Rydberg blockade on a pentakis dodecahedron, at detuning Δ = 1

Among 32 atoms, the blockaded pairs are the path 1–2–…–32, 1–4, 1–5, 1–16, 1–17, 2–4, 2–10, 2–15, 2–16, 3–7, 3–9, 3–10, 4–6, 4–7, 5–17, 5–18, 5–19, 6–19, 6–20, 7–9, 7–20, 8–12, 8–20, 8–22, 9–11, 9–12, 10–14, 10–15, 11–13, 11–14, 12–22, 12–23, 13–23, 13–31, 13–32, 14–29, 14–31, 15–29, 16–28, 16–29, 17–27, 17–28, 18–25, 18–27, 19–21, 19–25, 20–22, 21–24, 21–25, 22–24, 23–32, 24–26, 24–32, 25–27, 26–30, 26–32, 27–30, 28–30, 29–31, 30–32. No such pair may be doubly excited. In units of half the Rabi frequency, H = −Σ σˣᵢ − Δk on the allowed configurations, where k counts excited atoms and Δ = 1. Bound the lowest energy E₀.

Bounds, including those on Hψ/ψ, ⟨k⟩ and the cliques' levels, are rounded outwards (lower ones down, upper ones up). Widths come from the printed bounds.

Keeping the blockade only inside the cliques {1,2,4}, {3}, {5,6,19}, {7,8,9}, {10,11,14}, {12,13,23}, {15}, {16,28,29}, {17,18,27}, {20,21,22}, {24,25,26}, {30,31,32} enlarges the space, which can only lower the energy. Each clique is then a superatom whose drive grows as √size, with lowest level −(1 + √(1 + 4×3))/2 > −2.303 and −(1 + √(1 + 4×1))/2 > −1.619, so E₀ ≥ −10×2.303 − 2×1.619 = −26.268.

Off-diagonal elements are ≤ 0, so E₀ ≥ min Hψ/ψ for any ψ > 0 (Barta). The N(k) configurations with k excitations leave at most F(k) atoms free to be excited. Take ψ = 0.83ᵏ. Then Hψ/ψ (last column) is lowest for an excited set that leaves the most free:
k | N | such a set | its free atoms | F | −k/0.83 − k − 0.83F ≥
0 | 1 | {} | {1…32} | 32 | −26.56
1 | 32 | {1} | {3,6…15,18…32} | 26 | −23.79
2 | 406 | {1,3} | {6,8,11…15,18…32} | 22 | −22.67
3 | 2620 | {1,3,6} | {8,11…15,18,21…32} | 19 | −22.39
4 | 9205 | {1,3,6,8} | {11,13,14,15,18,21,23…32} | 16 | −22.1
5 | 17,604 | {1,3,6,8,11} | {15,18,21,23…32} | 13 | −21.82
6 | 17,598 | {1,3,6,8,11,15} | {18,21,23…28,30,31,32} | 11 | −22.36
7 | 8744 | {1,3,6,8,11,15,18} | {21,23,24,26,28,30,31,32} | 8 | −22.08
8 | 2340 | {1,3,6,8,11,15,18,21} | {23,26,28,30,31,32} | 6 | −22.62
9 | 480 | {1,3,6,8,11,15,18,21,23} | {26,28,30,31} | 4 | −23.17
10 | 86 | {1,3,6,8,11,15,18,21,23,26} | {28,31} | 2 | −23.71
11 | 12 | {1,3,6,8,11,15,18,21,23,26,28} | {31} | 1 | −25.09
12 | 1 | {1,3,6,8,11,15,18,21,23,26,28,31} | {} | 0 | −26.46
So this ψ gives E₀ ≥ −26.56. From above, ψ = 2.9ᵏ weights the rows by N×8.41ᵏ, mostly k = 7 (4.0%), k = 8 (9.0%), k = 9 (15.6%), k = 10 (23.5%), k = 11 (27.5%) and k = 12 (19.3%). The unrounded weights give ⟨k⟩ ≥ 10.160, so E₀ ≤ −(1 + 2/2.9)⟨k⟩ ≤ −17.16.

Now let ψ be any function of k. Barta gives E₀ ≥ −22.39 if every ratio r(k) = ψ(k+1)/ψ(k) has F(k)r(k) ≤ 22.39 − k − k/r(k−1). Rounding each down:
  r(0) = 22.39/32 → 0.6996
  r(1) = (22.39 − 1 − 1/0.6996)/26 → 0.7677
  r(2) = (22.39 − 2 − 2/0.7677)/22 → 0.8084
  r(3) = (22.39 − 3 − 3/0.8084)/19 → 0.8252
  r(4) = (22.39 − 4 − 4/0.8252)/16 → 0.8464
  r(5) = (22.39 − 5 − 5/0.8464)/13 → 0.8832
  r(6) = (22.39 − 6 − 6/0.8832)/11 → 0.8724
  r(7) = (22.39 − 7 − 7/0.8724)/8 → 0.9207
  r(8) = (22.39 − 8 − 8/0.9207)/6 → 0.9501
  r(9) = (22.39 − 9 − 9/0.9501)/4 → 0.9793
  r(10) = (22.39 − 10 − 10/0.9793)/2 → 1.0893
  r(11) = (22.39 − 11 − 11/1.0893)/1 → 1.2917
and finally 22.39 − 12 − 12/1.2917 ≈ 1.1 ≥ 0. This is a tridiagonal eigenproblem with squared off-diagonals (k+1)F(k) = 32, 52, 66, 76, 80, 78, 77, 64, 54, 40, 22, 12. Rayleigh's upper bound replaces F(k) by its mean (k+1)N(k+1)/N(k), giving 32, 2²×406/32 ≈ 50.8, 3²×2620/406 ≈ 58.1, 4²×9205/2620 ≈ 56.2, 5²×17604/9205 ≈ 47.8, 6²×17598/17604 ≈ 36.0, 7²×8744/17598 ≈ 24.3, 8²×2340/8744 ≈ 17.1, 9²×480/2340 ≈ 16.6, 10²×86/480 ≈ 17.9, 11²×12/86 ≈ 16.9, 12²×1/12 ≈ 12.0.

Or each excited atom brings its own factor:
atoms | neighbours | factor | true occupation ≈
1, 3, 6, 8, 11, 15, 18, 21, 23, 26, 28, 31 | 1: {2,4,5,16,17} | 1.07 | 0.69
2, 4, 5, 7, 9, 10, 12, 13, 14, 16, 17, 19, 20, 22, 24, 25, 27, 29, 30, 32 | 2: {1,3,4,10,15,16} | 0.52 | 0.003
Of the 59,129 configurations, none is worse than the first of these three:
  {2,5,9,13,20,24,27,29} excited, none free: −8 − 8/0.52 ≥ −23.385
  none excited, all free: −12×1.07 − 20×0.52 ≥ −23.240
  {1,3,6,8,11,15,18,21,23,26,28,31} excited, none free: −12 − 12/1.07 ≥ −23.215
So E₀ ≥ −23.385, against −26.56 with one factor.

Barta's and Rayleigh's bounds, each optimized separately, with parameters counted after symmetry and widths relative to the 7.5543 that driving provably gains below −12:
  ψ(k), from the two tridiagonal eigenvalues (12 parameters): [−22.3883, −17.3200], 67%
  a factor per excited atom (2 parameters, 0.1 s): [−23.2649, −19.5423], 49%
  × a function of k (13 parameters, 0.5 s): [−20.9601, −19.5466], 19%
  × a factor per free atom (15 parameters, 0.7 s): [−19.7467, −19.5534], 2.6%
  × second-neighbour pair factors (17 parameters, 0.6 s): [−19.6053, −19.5542], 0.68%
  eigenvector (all 59,129 configurations, 0.3 s): [−19.5544, −19.5543]

Elsewhere ψ(k) gives [−6.36, −6.12] at Δ = −4, [−16.42, −13.29] at Δ = 0, [−30.33, −27.94] at Δ = 2 and [−240.60, −240.59] at Δ = 20. For large Δ the ends approach −12Δ − 12/Δ and −12Δ − 12.0/Δ.